A donor in a parabolic dot

The confinement has ω_x = 1, ω_y = 1 and ω_z = 0.25. In effective atomic units and without spin, H = ½p² + ½x² + ½y² + 0.03125z² − 1/r. Enclose E, the lowest level with L_z = m = 1 and even parity under z → −z, in the 3D continuum.

Bounds, including intermediate ones, are rounded outwards (lower ones down, upper ones up), and each ε up to which W ≥ 0 is proved is rounded down. Gaps and percentages come from the printed numbers.

Expanded, H = H₀ − 1/r with H₀ = ½p² + ½ρ² + 0.03125z², where ρ² = x² + y². Its transverse frequency is 1. Its spectrum in the sector starts at E₀ = 2·1 + 0.5·0.25 = 2.125.

Dropping the harmonic terms leaves the Coulomb level n = 2, so E ≥ −1/8. The tangent ½ρ² ≥ 0.9367 − 0.43875/ρ² turns |m| = 1 into 0.35 and n into 1.35, so dropping the well in z, E ≥ 0.6623. Giving 0.155p² to the attraction puts its level n = 2 at −0.125/0.31. Then H₀ − 0.155p² starts at 2.125·√0.69 ≥ 1.7651. Together, E ≥ 1.3618. From above, the trial function r e^(−λr) with nℓ = 2p has ⟨H⟩ = 0.5λ² − 0.5λ + (195/64)/λ², and λ = 1.7 gives E ≤ 1.6493.

To prove E ≥ ε, show that H − ε has no negative eigenvalue. For a share t of the kinetic energy, write H − ε = [t(p² + λ²)/2 − 1/r] + W. The bracket is diagonal in the Sturmians, which are Coulomb functions with the common exponent λ and ⟨1/r⟩ = 1. Its entries are tλn − 1, with n = radial nodes + ℓ + 1, so only the first few are negative. If W ≥ 0, then W ≥ WP(PWP)⁻¹PW for any projector P (Aronszajn), and with P on a few Sturmians that leaves a finite matrix. For one function φ, with w = ⟨s, Wφ⟩ on each Sturmian s, the determinant changes sign, so that one negative eigenvalue is lifted, if ⟨φ, Wφ⟩ + Σw²/(tλn − 1) < 0. Sturmians left out of a table have w = 0.

Take t = 0.228, λ = 2 and ε = 1.411. Then H₀ − 0.114p² starts at 2.125·√0.772 ≥ 1.8671. That is at least ε + tλ²/2 = 1.867, so W ≥ 0. For the single Sturmian φ with nℓ = 2p,
  Wφ = [3.088/r − 3.411 + ½ρ² + 0.03125z²]φ.
The table has each operator's element between s and φ at λ = 1. By scaling, w is their sum with the weights −3.411/2 = −1.7055, 0.5/2³ = 0.0625 and 0.03125/2³ ≈ 0.0039063, plus 3.088 for s = φ.
s (nℓ) | overlap | ρ² | z² | w | tλn − 1 | w²/(tλn − 1)
2p | 2 | 12 | 3 | 0.4387 | −0.088 | −2.187
3p | −1 | −18 | −9/2 | 0.5629 | 0.368 | 0.8610
4p | 0 | 18√10/5 | 9√10/10 | 0.7226 | 0.824 | 0.6337
4f | 0 | −8√15/5 | 8√15/5 | −0.3631 | 0.824 | 0.1600
5p | 0 | −6√5/5 | −3√5/10 | −0.1703 | 1.28 | 0.02266
5f | 0 | 2√30/5 | −2√30/5 | 0.1284 | 1.28 | 0.01288
The last column and ⟨φ, Wφ⟩ = 0.4387 add up to −0.058 < 0. That lifts the bracket's only negative entry, so E ≥ 1.411.

Now P takes all Sturmians with n ≤ N. The upper bound is Rayleigh–Ritz's in the same shells, with its own λ, and both are checked in interval arithmetic.
N | functions | λ | t | lower | upper | gap/binding | seconds, given λ
2 | 1 | 2 | 0.228 | 1.411 | 1.65 | 0.35 | 0.009
3 | 2 | 2.6 | 0.157 | 1.420 | 1.531 | 0.16 | 0.009
4 | 4 | 2.1 | 0.209 | 1.4286 | 1.462 | 0.048 | 0.009
6 | 9 | 2.1 | 0.2078 | 1.4331 | 1.4385 | 0.0078 | 0.01
8 | 16 | 2.5 | 0.1629 | 1.43508 | 1.43572 | 9.3e-4 | 0.01
11 | 30 | 3 | 0.1232 | 1.435325 | 1.435358 | 4.8e-5 | 0.02
15 | 56 | 4 | 0.07592 | 1.4353374 | 1.43533879 | 2.0e-6 | 0.03
21 | 110 | 4 | 0.075 | 1.4353384532 | 1.4353384569 | 5.4e-9 | 0.02
The binding energy obeys 0.6896615431 ≤ E₀ − E ≤ 0.6896615468, and relative gaps use its lower end. The earlier lower bounds fall short of the best upper one by 226% (free atom), 112% (tangent), 11% (shared kinetic energy) and 3.5% (one-function projection).

Keeping only the lowest angular momenta, at N = 11 and the same λ, with t searched afresh:
max ℓ | its weight in ψ at N = 21 (uncertified) | lower | upper
1 | 0.9422 | 1.4273 | 1.501
3 | 0.0534 | 1.43469 | 1.4436
5 | 0.0040 | 1.43526 | 1.4364
7 | 3.3e-4 | 1.435322 | 1.43547

At N = 11 and λ = 3, a small t leaves more Sturmians with tλn < 1, and a large t makes W ≥ 0 fail sooner:
t | 1/(tλ) | W ≥ 0 is proved up to ε = | lower
0.01 | 33.3 | 2.0693 | none found
0.03 | 11.1 | 1.9578 | 1.4257
0.07 | 4.76 | 1.7342 | 1.43503
0.1232 | 2.71 | 1.43539 | 1.435325
0.24 | 1.39 | 0.7725 | 0.772

The best Ritz function's moments (uncertified), with the first trial's in brackets, are ⟨1/r⟩ ≈ 0.752 (0.850), ⟨ρ²⟩ ≈ 1.75 (2.08) and ⟨z²⟩ ≈ 0.989 (0.519).

Other levels, bounded the same way:
sector | level | lower | upper | level − E ≥ | ≤
m = 0, even in z | 1 | −0.00460 | −0.00459 | −1.43994 | −1.43992
m = 0, odd in z | 1 | 0.84641 | 0.84642 | −0.58893 | −0.58891
m = 1, odd in z | 1 | 1.93060 | 1.93061 | 0.49526 | 0.49528

The sector's lowest level of H + gρ² is concave in g, and its slope is the mean ⟨ρ²⟩. So the chords between lower bounds at ±g and E ≤ 1.4353384569 enclose that mean.
g | lower at g | lower at −g | mean ≥ | ≤
0.1 | 1.6030020082 | 1.2515978050 | 1.67 | 1.84
0.01 | 1.4527535284 | 1.4177644275 | 1.741 | 1.758
0.002 | 1.4388340403 | 1.4318365088 | 1.7477 | 1.7510